24 spin-polarized electrons on Haldane's sphere at 2l = 37 with Coulomb repulsion in graphene's n = 1 level

N = 24 spin-polarized electrons share the 38 orbitals of one Landau level on a sphere, a finite shell with l = 37/2. That is the value 2l = (5/3) N − 3 of the Read–Rezayi ν = 3/5 state. With n_m the number of pairs of angular momentum 2l − m (m odd), and Haldane's pseudopotentials V_m as coefficients,
H = 0.5193 n₁ + 0.3143 n₃ + 0.2439 n₅ + 0.2086 n₇ + 0.1865 n₉ + 0.1712 n₁₁ + 0.16 n₁₃ + 0.1514 n₁₅ + 0.1446 n₁₇ + 0.1392 n₁₉ + 0.1348 n₂₁ + 0.1313 n₂₃ + 0.1284 n₂₅ + 0.1261 n₂₇ + 0.1243 n₂₉ + 0.1229 n₃₁ + 0.1219 n₃₃ + 0.1213 n₃₅ + 0.1211 n₃₇.
These are the rounded values for 1/r (in units of e²/εℓ) in graphene's n = 1 level (equal parts of n = 0 and n = 1), with r the chord in magnetic lengths ℓ and radius √18. There is no neutralizing background. Bound the ground-state energy E.

Bounds are rounded outwards (lower ones down, upper ones up), and the certificate's constant down. Gaps come from the printed numbers, and the shares of the excess are rounded to sum to 100%.

The 19 numbers n_m ≥ 0 sum to 276. Spread evenly over the pair states they give 60.170, the mean energy of all 9.7×10⁹ states. The occupations 01111110000001111111111110000001111110 of the L_z orbitals give E ≤ 58.625. An unrestricted determinant (0.4 s) gives E ≤ 58.338. Gaps to the best upper bound are given as shares of the 1.832 gained below that mean.

Minimizing ⟨H⟩ over mean n_m, under conditions that every state obeys, bounds E from below. The rank-k density multipole has the square G_k = 24 + 2 Σ R_k(m) n_m ≥ 0, where the 6j symbol in R_k(m) = 38(−1)^m{37/2 37/2 37−m; 37/2 37/2 k} makes it a polynomial in x = (37 − m)(38 − m)/721.5 − 1: R₁ = x, R₂ = (1443 x² + 2 x − 481)/960. The 14 holes form h_m = n_m − (5/19) w_m ≥ 0 pairs in a channel of w_m states, so n₁ ≥ 365/19, n₃ ≥ 345/19, n₅ ≥ 325/19 and so on.
With G₁ alone, the minimum 46.891 has n₁₁ ≈ 243.88 and n₁₃ = 546/17, where R₁ ≈ −0.027, −0.168 and G₁ = 0. Dually, with rounded multipliers, every V_m ≥ 0.1733 + 0.0792 R₁, and Σ R_k n_m ≥ −12, so E ≥ 276·0.1733 − 12·0.0792 ≥ 46.880.
With G₁ and G₂ alone, the minimum 51.090 has n₇ ≈ 184.62, n₉ ≈ 23.13 and n₃₇ ≈ 68.25, where R₂ ≈ −0.375, −0.477, 1.000 and G₁ = G₂ = 0. Dually, again with rounded multipliers, every V_m ≥ 0.1916 + 0.1103 R₁ + 0.0398 R₂, so E ≥ 276·0.1916 − 12·0.1501 ≥ 51.080.
With G₁, …, G₃ alone, the minimum 54.244 has n₃ ≈ 21.93, n₅ ≈ 118.94, n₁₉ ≈ 28.95 and n₂₁ ≈ 106.18, where R₃ ≈ −0.288, −0.449, 0.427, 0.333 and G₁ = G₂ = G₃ = 0.
With G₁, …, G₄ alone, the minimum 55.682 has n₃ ≈ 69.87, n₅ ≈ 40.64, n₁₅ ≈ 82.91, n₁₇ ≈ 53.48 and n₃₇ ≈ 29.10, where R₄ ≈ −0.435, −0.241, 0.081, −0.142, 1.000 and G₁ = G₂ = G₃ = G₄ = 0.
Each row gives the bound, and the multipole that its minimum violates most, both from unrounded n_m.
conditions | E ≥ | gap | worst multipole | time
G_k, k ≤ 1 | 46.891 | 625% | G₂ = −249 | <1 ms
G_k, k ≤ 2 | 51.090 | 396% | G₃ = −261 | <1 ms
G_k, k ≤ 3 | 54.244 | 223% | G₄ = −161 | 1 ms
G_k, k ≤ 4 | 55.682 | 145% | G₅ = −149 | 2 ms
G_k, k ≤ 5 | 56.623 | 94% | G₆ = −96 | 2 ms
G_k, k ≤ 6 | 57.067 | 69% | G₁₅ = −76 | 3 ms
G_k, k ≤ 8 | 57.139 | 65% | G₁₀ = −41 | 5 ms
G_k, k ≤ 10 | 57.142 | 65% | G₁₁ = −55 | 6 ms
G_k, k ≤ 12 | 57.160 | 64% | G₁₃ = −64 | 8 ms
G_k, k ≤ 16 | 57.236 | 60% | G₁₇ = −33 | 10 ms
G_k, k ≤ 20 | 57.307 | 56% | G₂₉ = −4.4 | 20 ms
G_k, k ≤ 28 | 57.307 | 56% | G₃₅ = −3.0 | 90 ms
G_k, k ≤ 37 | 57.308 | 56% | all ≥ 0 | 0.1 s
all G_k, holes | 57.676 | 36% | all ≥ 0 | 0.2 s
Onsager's choice, subtracting the potential's own multipole expansion, gives 57.184 (gap 63%).

A rounded certificate for the full linear program subtracts
0.08509 G₁ + 0.05665 G₂ + 0.03118 G₃ + 0.01287 G₄ + 0.00306 G₅ + 0.00011 G₈ + 0.00045 G₁₅ + 0.00109 G₁₆ + 0.00119 G₁₇ + 0.001 G₁₈ + 0.0006 G₁₉ + 0.00014 G₂₉ + 0.00026 G₃₀ + 0.07667 h₁ + 0.00134 h₉ + 0.00012 h₂₁ + 0.00004 h₃₅ + 0.00015 h₃₇
from H, leaving the constant −3.154455 and pair energies ≥ 0.220390. So E ≥ 276·0.220390 − 3.154455 ≥ 57.673. The best trial state's excess of 0.665 over that sits, by unrounded values, in h₁ (33%), G₂ (18%), G₃ (18%), G₄ (11%), G₁ (9%) and G₅ (4%), with the other 7% in smaller terms. The unrounded certificate, which isn't printed, proves the stronger 57.676.

For cubic O, O†O + OO† has no three-body part, so it constrains the n_m too. Its positivity for O = a†a†a† (T1: 51 blocks up to 6×6, 0.1 s) gives 57.689 (gap 35%). Adding O = a†a†a (T2: 55 blocks up to 19×19, 0.4 s) gives 57.822 (gap 28%). In all, 57.822 ≤ E ≤ 58.338, with the lower bound from the run with T2, whose own certificate isn't printed.

The mean n_m for m ≤ 19 at each optimum, and the structure factor from all the unrounded n_m (uncertified):
m | x | spread evenly | linear program | + T1, T2 | best trial
1 | 0.85 | 28.66 | 19.21 | 19.21 | 22.11
3 | 0.65 | 27.09 | 26.85 | 32.99 | 29.19
5 | 0.46 | 25.52 | 43.83 | 29.21 | 29.47
7 | 0.29 | 23.95 | 17.82 | 22.81 | 23.57
9 | 0.13 | 22.38 | 15.00 | 19.98 | 19.92
11 | −0.03 | 20.81 | 15.46 | 19.95 | 19.79
13 | −0.17 | 19.24 | 18.79 | 20.21 | 20.43
15 | −0.30 | 17.67 | 32.00 | 19.36 | 19.67
17 | −0.42 | 16.10 | 17.94 | 17.47 | 17.43
19 | −0.53 | 14.53 | 11.56 | 15.06 | 14.75
G_k/24 for k = 1, …, 12, linear program: 0, 0, 0, 0, 0, 1.48, 1.79, 0, 0.03, 0.55, 0.63, 0.45.
+ T1, T2: 0.00, 0.01, 0.05, 0.11, 0.25, 0.96, 1.02, 0.77, 0.65, 0.56, 0.48, 0.41.
Best trial: 0.03, 0.09, 0.16, 0.24, 0.32, 0.82, 0.90, 0.47, 0.50, 0.50, 0.50, 0.46.

Adding ⟨H⟩ ≤ 58.338 and extremizing each quantity proves that every ground state has 19.21 ≤ ⟨n₁⟩ ≤ 24.24, 20.52 ≤ ⟨n₃⟩ ≤ 38.28, 2.33 ≤ ⟨G₇⟩ ≤ 42.61 and G₁ ≤ 5.45. As L(L + 1) = 360.75 G₁, its angular momentum is L ≤ 43, out of a possible 168.